Consistent marginals for the spin-½ XX J₁–J₂ chain

Each site n ∈ ℤ has a spin Sₙ of length ½ (ħ = 1), and

H = Σₙ [SˣₙSˣₙ₊₁ + SʸₙSʸₙ₊₁ + 0.25 (SˣₙSˣₙ₊₂ + SʸₙSʸₙ₊₂)].

Bound the ground-state energy per site, e, by requiring a cluster's density matrix to look translation invariant.

Gaps and percentages come from the printed, rounded numbers.

On S₁…S₅, sharing each term equally among its copies gives

K = (1/4) (Sˣ₁Sˣ₂ + Sʸ₁Sʸ₂ + Sˣ₂Sˣ₃ + Sʸ₂Sʸ₃ + Sˣ₃Sˣ₄ + Sʸ₃Sʸ₄ + Sˣ₄Sˣ₅ + Sʸ₄Sʸ₅) + (1/12) (Sˣ₁Sˣ₃ + Sʸ₁Sʸ₃ + Sˣ₂Sˣ₄ + Sʸ₂Sʸ₄ + Sˣ₃Sˣ₅ + Sʸ₃Sʸ₅),

whose translates add up to H. The sectors of K begin at −0.29744 for total Sᶻ = ±½ (10 states), −0.170 for ±3/2 (5) and 0 for ±5/2 (1). So e ≥ −0.2975 (bounds are verified and rounded outwards). Averaged over translations, the true state has the same reduced density matrix (marginal) on S₁…S₄ and S₂…S₅, and minimizing ⟨K⟩ under that condition raises the bound to −0.2840. To see what matters, each row below requires one more operator to have the same mean on all its copies in the cluster. Each was picked for its gain and simplicity, from up to 13 tried at that step.

operator | copies' means in the previous optimal density matrix | e ≥ | part of the full gain so far
SˣₙSˣₙ₊₁ + SʸₙSʸₙ₊₁ | −0.42, −0.24, −0.24, −0.42 | −0.2840 | 100%

The multipliers of these conditions add terms that cancel between translates. Rounded, they give the certificate

K′ = (1/6) (Sˣ₁Sˣ₂ + Sʸ₁Sʸ₂) + (1/3) (Sˣ₂Sˣ₃ + Sʸ₂Sʸ₃) + (1/3) (Sˣ₃Sˣ₄ + Sʸ₃Sʸ₄) + (1/6) (Sˣ₄Sˣ₅ + Sʸ₄Sʸ₅) + (1/12) (Sˣ₁Sˣ₃ + Sʸ₁Sʸ₃) + (1/12) (Sˣ₂Sˣ₄ + Sʸ₂Sʸ₄) + (1/12) (Sˣ₃Sˣ₅ + Sʸ₃Sʸ₅).

The sectors of K′ begin at −0.2840 for total Sᶻ = ±½, −0.217 for ±3/2 and 0 for ±5/2. So e ≥ −0.2840.

On S₁…S₇, equal shares give −0.2925, and equal marginals on S₁…S₆ and S₂…S₇ give −0.2795.

operator | copies' means in the previous optimal density matrix | e ≥ | part of the full gain so far
SˣₙSˣₙ₊₁ + SʸₙSʸₙ₊₁ | −0.44, −0.21, −0.33, −0.33, −0.21, −0.44 | −0.2795 | 100%

Rounded, the multipliers of these conditions give

K″ = 0.08 (Sˣ₁Sˣ₂ + Sʸ₁Sʸ₂) + 0.18 (Sˣ₂Sˣ₃ + Sʸ₂Sʸ₃) + 0.24 (Sˣ₃Sˣ₄ + Sʸ₃Sʸ₄) + 0.24 (Sˣ₄Sˣ₅ + Sʸ₄Sʸ₅) + 0.18 (Sˣ₅Sˣ₆ + Sʸ₅Sʸ₆) + 0.08 (Sˣ₆Sˣ₇ + Sʸ₆Sʸ₇) + 0.04 (Sˣ₁Sˣ₃ + Sʸ₁Sʸ₃) + 0.06 (Sˣ₂Sˣ₄ + Sʸ₂Sʸ₄) + 0.05 (Sˣ₃Sˣ₅ + Sʸ₃Sʸ₅) + 0.06 (Sˣ₄Sˣ₆ + Sʸ₄Sʸ₆) + 0.04 (Sˣ₅Sˣ₇ + Sʸ₅Sʸ₇).

The sectors of K″ begin at −0.2796 for total Sᶻ = ±½, −0.250 for ±3/2, −0.164 for ±5/2 and 0 for ±7/2. So e ≥ −0.2796. The last row's −0.2795 uses the multipliers before rounding, in a separate certificate.

Matrix-product states of bond dimension χ give e ≤ −0.267 (χ = 2), −0.2728 (χ = 4) and −0.2736 (χ = 8 to 32). The best product state found has −0.1875, so the correlation energy is about 0.0861. The table's three lower bounds impose no condition, equal means for the terms of H, and equal marginals. The gap from the third to −0.2736 is given relative to the correlation energy.

cluster | states | no condition | terms of H | marginals | gap | time
S₁S₂S₃ | 8 | −0.297 | −0.297 | −0.297 | 27% | 0.03 s
S₁…S₄ | 16 | −0.337 | −0.297 | −0.297 | 27% | 0.04 s
S₁…S₅ | 32 | −0.2975 | −0.284 | −0.2840 | 12% | 0.06 s
S₁…S₆ | 64 | −0.310 | −0.284 | −0.284 | 12% | 0.08 s
S₁…S₇ | 128 | −0.2925 | −0.2795 | −0.2795 | 6.9% | 0.2 s
S₁…S₈ | 256 | −0.299 | −0.2795 | −0.2795 | 6.9% | 2 s

Hence −0.2795 ≤ e ≤ −0.2736. The lower bound comes from the marginals on S₁…S₇, by a separate certificate that is not printed. On S₁…S₈, operators outside H add nothing to the digits of −0.2795.

uncertified mean | optimum on 5 spins | on 8 | trial state
SˣₙSˣₙ₊₁ + SʸₙSʸₙ₊₁ | −0.326 | −0.320 | −0.311
SˣₙSˣₙ₊₂ + SʸₙSʸₙ₊₂ | 0.170 | 0.160 | 0.150

The optimum has entropy 1.00 bits on S₁…S₅ but 1.31 on S₁…S₄, a drop that no translation-invariant state can have. On S₁…S₈ the drop is 1.0 bits.

With coefficient g on O = SˣₙSˣₙ₊₂ + SʸₙSʸₙ₊₂, equal marginals within S₁…S₇ and freshly optimized trial states with χ ≤ 16 give:

g | e ≥ | e ≤ | product state | gap | ⟨O⟩ at the optimum | in the trial state
0.125 | −0.3014 | −0.2943 | −0.2188 | 9.4% | 0.190 | 0.180
0.25 | −0.2795 | −0.2736 | −0.1875 | 6.9% | 0.160 | 0.150
0.375 | −0.2617 | −0.2573 | −0.1771 | 5.5% | 0.122 | 0.106
0.5 | −0.250001 | −0.249999 | −0.187500 | 0.0032% | 0.011 | 0.000
0.75 | −0.2866 | −0.2785 | −0.2292 | 16% | −0.248 | −0.203